Quantum Max Cut on a graph with 6 vertices and 10 edges

On 6 qubits, hᵢⱼ = (1 − SWAPᵢⱼ)/2 projects on a singlet. Bound the top eigenvalue λ of Σ hᵢⱼ over the 10 edges 1–2, 1–3, 1–4, 2–3, 2–5, 3–4, 3–6, 4–5, 4–6, 5–6.

Bounds are rounded outwards (lower ones down, upper ones up). Percentages come from the printed bounds, and the share of λ that the matching achieves is rounded down.

Any state's score bounds λ from below. A maximum cut, {1,3,5} | {2,4,6}, misses 1–3, 4–6, and scores 8/2 as a product state. Singlets on the matching 1–4, 2–5, 3–6 leave 1/4 on the other edges, and score 3 + 7/4 = 4.75.

From above, a star of d edges has Σh ≤ (d+1)/2, so the positive parts of 2⟨h⟩ − 1 form a fractional matching. Its dual, yᵢ + yⱼ ≥ 1 with y = 1/2 on every vertex, gives λ ≤ (10 + 3)/2 = 6.5.

Squares of Hermitian operators are nonnegative, and expand by h² = h and {hᵢⱼ, hᵢₖ} = (hᵢⱼ + hᵢₖ − hⱼₖ)/2. Images are under (1 6)(2 5)(3 4).
  (9 − 5h₁₂ − 4h₁₃ − 6h₁₄)² = 81 − 40h₁₂ − 34h₁₃ − 45h₁₄ − 10h₂₃ − 15h₂₄ − 12h₃₄, weight 4, 2 images
  (2 − (h₁₂ + h₂₃ + h₂₅))² = 4 − 2(h₁₂ + h₂₃ + h₂₅) − 0.5(h₁₃ + h₁₅ + h₃₅), weight 109, 2 images
  (5 − 2(h₁₃ + h₂₃ + h₃₄) − 3h₃₆)² = 25 − 9(h₁₃ + h₂₃ + h₃₄) − 12h₃₆ − 2(h₁₂ + h₁₄ + h₂₄) − 3(h₁₆ + h₂₆ + h₄₆), weight 17, 2 images
  (3 − 2(h₁₂ + h₁₃ + h₂₃))² = 9 − 6(h₁₂ + h₁₃ + h₂₃), weight 4, 2 images
  (3 − 2(h₁₃ + h₁₄ + h₃₄))² = 9 − 6(h₁₃ + h₁₄ + h₃₄), weight 3, 2 images
The weighted sum is ≥ 0, with constant 2×4×81 + 2×109×4 + 2×17×25 + 2×4×9 + 2×3×9 = 2496. Dropping non-edges, each coefficient of −h should reach 436:
  1–2, 5–6: 4×40 + 109×2 + 17×2 + 4×6 = 436
  1–3, 4–6: 4×34 + 109×0.5 + 17×9 + 17×3 + 4×6 + 3×6 = 436.5
  1–4, 3–6: 4×45 + 17×2 + 17×12 + 3×6 = 436
  2–3, 4–5: 4×10 + 109×2 + 17×9 + 4×6 = 435, short by 1 each
  2–5: 2×109×2 = 436
  3–4: 2×4×12 + 2×17×9 + 2×3×6 = 438
Since h ≤ 1, λ ≤ (2496 + 2)/436 < 5.7294.

Diagonalization certifies 5.53489 ≤ λ ≤ 5.53490. Measured from the lower end, the stars are 17% off and these squares 3.5%. At level k of a hierarchy, a semidefinite program finds the best sum of squares of degree-k polynomials in Paulis or swaps:
  Pauli level 1 (9 moments): λ ≤ 7.0676, 28% off
  swap level 1 (36 moments): λ ≤ 5.53490, <0.001% off
  Pauli level 2 (36 moments): λ ≤ 5.53490, <0.001% off
  swap level 2 (47 moments, 0.1 s): λ ≤ 5.53490, <0.001% off

Total spin 3 scores 0. For each lower total spin S, the top eigenvalue, and its bound from swap level 1 with ⟨hS²⟩ = S(S+1)⟨h⟩ imposed:
  S = 2, irrep [5,1], dimension 6 − 1 = 5: x/2 ≈ 2.866, where x² − 8x + 13 = 0; bound 2.867
  S = 1, irrep [4,2], dimension 15 − 6 = 9: 4.714; bound 4.716
  S = 0, irrep [3,3], dimension 20 − 15 = 5: x/2 ≈ 5.535, where x⁴ − 32x³ + 372x² − 1852x + 3308 = 0; bound 5.535
Only S = 0 has a bound reaching λ.

By the printed squares alone, the matching achieves 4.75/5.7294 ≥ 82.9% of λ.